The equation of state of the extended Hubbard model on the chain

Spin-½ electrons move on an infinite one-dimensional lattice. The bonds are j–(j+1). Each site has two bonds.

  H = Σ_bonds [−t T_ij + V n_i n_j] + Σ_sites U d_i,

with T_ij = Σ_σ (c†_iσ c_jσ + h.c.), n_i = n_i↑ + n_i↓ and d_i = n_i↑ n_i↓. Here t = 1, V = 3 and U = 6. Let e(n) be the ground-state energy per site at n electrons per site. What do bounds on it prove about the chemical potential, the charge gap at n = 1 and phase separation?

Bounds are rounded outwards (lower ones down, upper ones up), the lines' intercepts down and trial values Φ up; a tiny safety margin can shift even round values. Percentages come from the printed numbers.

Lower bounds come from Anderson's argument. In a symmetry-averaged state equivalent terms have equal means, so one cell of H − μ Σ n_i has the same mean as any cluster operator h with the same total coefficient for each type of term. That mean is at least the lowest level of h over all particle numbers. The coefficients are optimized on the sites 0 1 2 3, and then on 0 1 2 3 4 5 6 7, there with T_ij and S_i·S_j allowed on further pairs (S_i the spin at i), in 9 s a point. Upper bounds are from matrix-product states of bond dimension up to 56. The gap between the two is given relative to the energy that the upper bound gains over uncorrelated sites, filled at random so as to minimize just the on-site terms.

At n = 1, with sites numbered from 1 as listed, the coefficients on four sites, at μ = 8.13, round to
  h = −0.5(T_12 + T_34)/2 − 0.5 T_23 + 1.08(d_1 + d_4)/2 + 4.92(d_2 + d_3)/2 + 1.5(n_1 n_2 + n_3 n_4)/2 + 1.5 n_2 n_3 − 1.6(n_1 + n_4)/2 − 6.53(n_2 + n_3)/2.
With 0, 1, 2, … electrons the lowest levels are about 0.00, −3.79, −5.75, −6.012, −6.034, −5.57, −4.87, −2.48, 1.74. The proved minimum gives e ≥ −6.0343 + 8.13 ≥ 2.095.

The table's other lower bounds, including all those on 8 sites, come from separate certificates that are not shown. Unless stated otherwise, what follows uses the better lower bound in each row. Each certificate holds at every density, as a line of slope μ below e(n).
n | lower bound, 4 sites | lower bound, 8 sites | upper bound | uncorrelated sites | gap | the better bound's line
1/3 | −0.558 | −0.515 | −0.497 | 0.333 | 2.2% | −0.366 − 0.447n
1/2 | −0.501 | −0.392 | −0.359 | 0.750 | 3.0% | −1.36 + 1.936n
2/3 | 0.068 | 0.158 | 0.193 | 1.333 | 3.1% | −2.7 + 4.286n
1 | 2.095 | 2.277 | 2.319 | 3.000 | 6.2% | −6.858 + 9.135n
4/3 | 6.068 | 6.158 | 6.193 | 7.333 | 3.1% | −12.128 + 13.714n
3/2 | 8.499 | 8.608 | 8.641 | 9.750 | 3.0% | −15.488 + 16.064n
5/3 | 11.442 | 11.485 | 11.503 | 12.333 | 2.2% | −19.26 + 18.447n
Exactly, e(0) = 0 and e(2) = 18.

Since e is convex, its slopes on either side of n lie between those of any chords to a lower and a higher density. The best chords give:
  n = 1/3: μ ≥ (−0.515 − 0)/(1/3) ≥ −1.55 and μ ≤ (−0.359 + 0.515)/(1/6) ≤ 0.94
  n = 1/2: μ ≥ (−0.392 + 0.497)/(1/6) ≥ 0.63 and μ ≤ (0.193 + 0.392)/(1/6) ≤ 3.51
  n = 2/3: μ ≥ (0.158 + 0.359)/(1/6) ≥ 3.10 and μ ≤ (2.319 − 0.158)/(1/3) ≤ 6.49
  n = 1: μ ≥ (2.277 − 0.193)/(1/3) ≥ 6.25 and μ ≤ (6.193 − 2.277)/(1/3) ≤ 11.75
  n = 4/3: μ ≥ (6.158 − 2.319)/(1/3) ≥ 11.51 and μ ≤ (8.641 − 6.158)/(1/6) ≤ 14.90
  n = 3/2: μ ≥ (8.608 − 6.193)/(1/6) ≥ 14.49 and μ ≤ (11.503 − 8.608)/(1/6) ≤ 17.37
  n = 5/3: μ ≥ (11.485 − 8.641)/(1/6) ≥ 17.06 and μ ≤ (18 − 11.485)/(1/3) ≤ 19.55
The charge gap at n = 1, the jump of the slope, is at most 11.75 − 6.25 = 5.5. Chords cannot show that it is positive.

If two densities coexist, e is linear between them. That rules out these pairs, and any that enclose them:
  0 and 1/2: mixed with weights 1/3 and 2/3, they have energy at least −0.262, but e(1/3) ≤ −0.497;
  1/3 and 2/3: mixed with weights 1/2 and 1/2, they have energy at least −0.179, but e(1/2) ≤ −0.359;
  1/2 and 1: mixed with weights 2/3 and 1/3, they have energy at least 0.497, but e(2/3) ≤ 0.193;
  2/3 and 4/3: mixed with weights 1/2 and 1/2, they have energy at least 3.158, but e(1) ≤ 2.319;
  1 and 3/2: mixed with weights 1/3 and 2/3, they have energy at least 6.497, but e(4/3) ≤ 6.193;
  4/3 and 5/3: mixed with weights 1/2 and 1/2, they have energy at least 8.821, but e(3/2) ≤ 8.641;
  3/2 and 2: mixed with weights 2/3 and 1/3, they have energy at least 11.738, but e(5/3) ≤ 11.503.

At a given μ the density minimizes e − μn. A line a + sn and a trial value Φ of e − μn then require a + (s − μ)n ≤ Φ.
  At μ = 3.5 the state with n = 2/3 reaches −2.140, so n ≥ (−2.140 + 1.360)/(1.936 − 3.5) ≥ 0.49 and n ≤ (−2.140 + 2.700)/(4.286 − 3.5) ≤ 0.72.
  At μ = 7 the state with n = 1 reaches −4.681, so n ≥ (−4.681 + 2.700)/(4.286 − 7) ≥ 0.72 and n ≤ (−4.681 + 6.858)/(9.135 − 7) ≤ 1.02.
  At μ = 11 the state with n = 1 reaches −8.681, so n ≥ (−8.681 + 6.858)/(9.135 − 11) ≥ 0.97 and n ≤ (−8.681 + 12.128)/(13.714 − 11) ≤ 1.28.
  At μ = 14.5 the state with n = 4/3 reaches −13.140, so n ≥ (−13.140 + 12.128)/(13.714 − 14.5) ≥ 1.28 and n ≤ (−13.140 + 15.488)/(16.064 − 14.5) ≤ 1.51.